Ground state of 23 particles with the Coulomb repulsion 1/r on an open cylinder

23 identical classical particles lie on the cylinder ρ = 1, 0 ≤ z ≤ 1 (ρ is the distance from the z axis). Each of the 253 pairs adds v = 1/r, with r the straight-line distance. Enclose the lowest energy E₀ over all configurations.

Bounds are rounded outwards (lower ones down, upper ones up). Gaps come from the printed bounds.

The tangent in r² at r = 1.62 gives v ≥ 0.92592 − 0.11761r² (rounded outwards). All points lie in a ball of squared radius 1.25, so Σ_pairs r² ≤ 661.25, and E₀ ≥ 156.4. A regular 23-gon at ρ = 1 has the distances 0.272, 0.54, 0.797, 1.039, 1.262, 1.462, 1.634, 1.776, 1.885, 1.958, 1.995. Unrounded, they give v = 3.67, 1.85, 1.26, 0.962, 0.792, 0.684, 0.612, 0.563, 0.531, 0.511, 0.501, so E₀ ≤ 274.6.

The best of 600 numerical descents (point group C1), with its particles grouped by place on the meridian, and with distances and energies from the unrounded positions:
particles | ρ | z | azimuths φ (°) | nearest r | Σv within
12 | 1 | 0 | 0 30 60 90 120 150 180 210 240 270 300 330 | 0.518 | 59.8074
11 | 1 | 1 | 27 60 93 125 158 191 223 256 289 322 354 | 0.563 | 48.5757
Pairs between rows add 84.8282. The total, verified and rounded up, gives E₀ ≤ 193.2113.

Let K(x, x′) = Σ_m K_m(s, s′) cos m(φ − φ′), s being the place on the meridian. If each K_m is a positive semidefinite form in a few functions of s, then Σ_ij K, with i = j included, is a sum of squares. Subtracting it and sharing the one-body terms among the pairs gives E₀ ≥ 253 min [v − 2K(x, x′) + W(x) + W(x′)] with W = −K(x, x)/22. With functions adapted to the trial configuration above, a semidefinite program picks K at sampled positions, and the minimum is then bounded rigorously on small cells that cover all positions. Its dual, the relaxed optimum, is a pair distribution that no configuration need have. The table gives its (uncertified) particle count and mean z in zones cut midway between the rows above. Gaps are relative to 23a|v′(a)| = 44.4, with a = 0.518 the median nearest distance.
functions for m = 0, 1, … | relaxed optimum | lower bound | gap | seconds
3 2 2 1 | 11.4 at ≈0, 11.6 at 1 | 179.2 | 32% | 4.6
4 3 2 2 2 2 | 11.5 at 0.02, 11.5 at 0.98 | 189.61 | 8.1% | 6.6
5 4 4 3 3 3 3 2 2 | 11.5 at ≈0, 11.5 at 1 | 192.824 | 0.87% | 11
7 6 5 5 5 5 5 4 4 3 3 2 2 | 11.5 at ≈0, 11.5 at 1 | 193.047 | 0.37% | 10
8 7 7 7 7 7 7 7 6 6 6 5 5 4 4 3 2 2 | 11.5 at ≈0, 11.5 at 1 | 193.0571 | 0.35% | 11

A harmonic costs nothing on a thin ring where its own sum vanishes. On the trial's largest row, the unrounded angles give Σ_ij cos m(φ − φ′) = 3×10⁻⁷, 0, 0, 0, 0, 0, 0, 0, 0, 0, 4×10⁻⁵, 144, 6×10⁻⁵, 0 for m = 1 to 14. Of the best kernel's gap of 0.1542 (with shares from unrounded values), 80% is the trial's Σ_ij K, led by m = 0 (80%). Passing from sampled positions to whole cells loses 4%, and the rest is pairs above the minimum.

The number n of particles with z < 0.5 is 12 in the trial and 11.5 in the best kernel's relaxed optimum. Once n is fixed, pairs with two, one or no particles there can have separate minima. For n = 12 a new kernel gives 66 × 0.7911142 + 132 × 0.7638229 + 55 × 0.7303248 ≥ 193.2060. One more kernel is made for n = 0 to 11 together and one for n = 13 to 23 together (25 s in all), and each n takes the best bound from any kernel, the earlier ones included:
n | E, at least
0 to 9 | 194.5108
10 | 193.8658
11 | 193.2068
12 | 193.2060
13 | 194.2265
14 | 195.4310
15 to 23 | 196.6342
Bounds above 193.2113 rule out all but n = 11 and 12 for a ground state. In all, 193.2060 ≤ E₀ ≤ 193.2113, a gap of 0.012% against the tangent's 83%.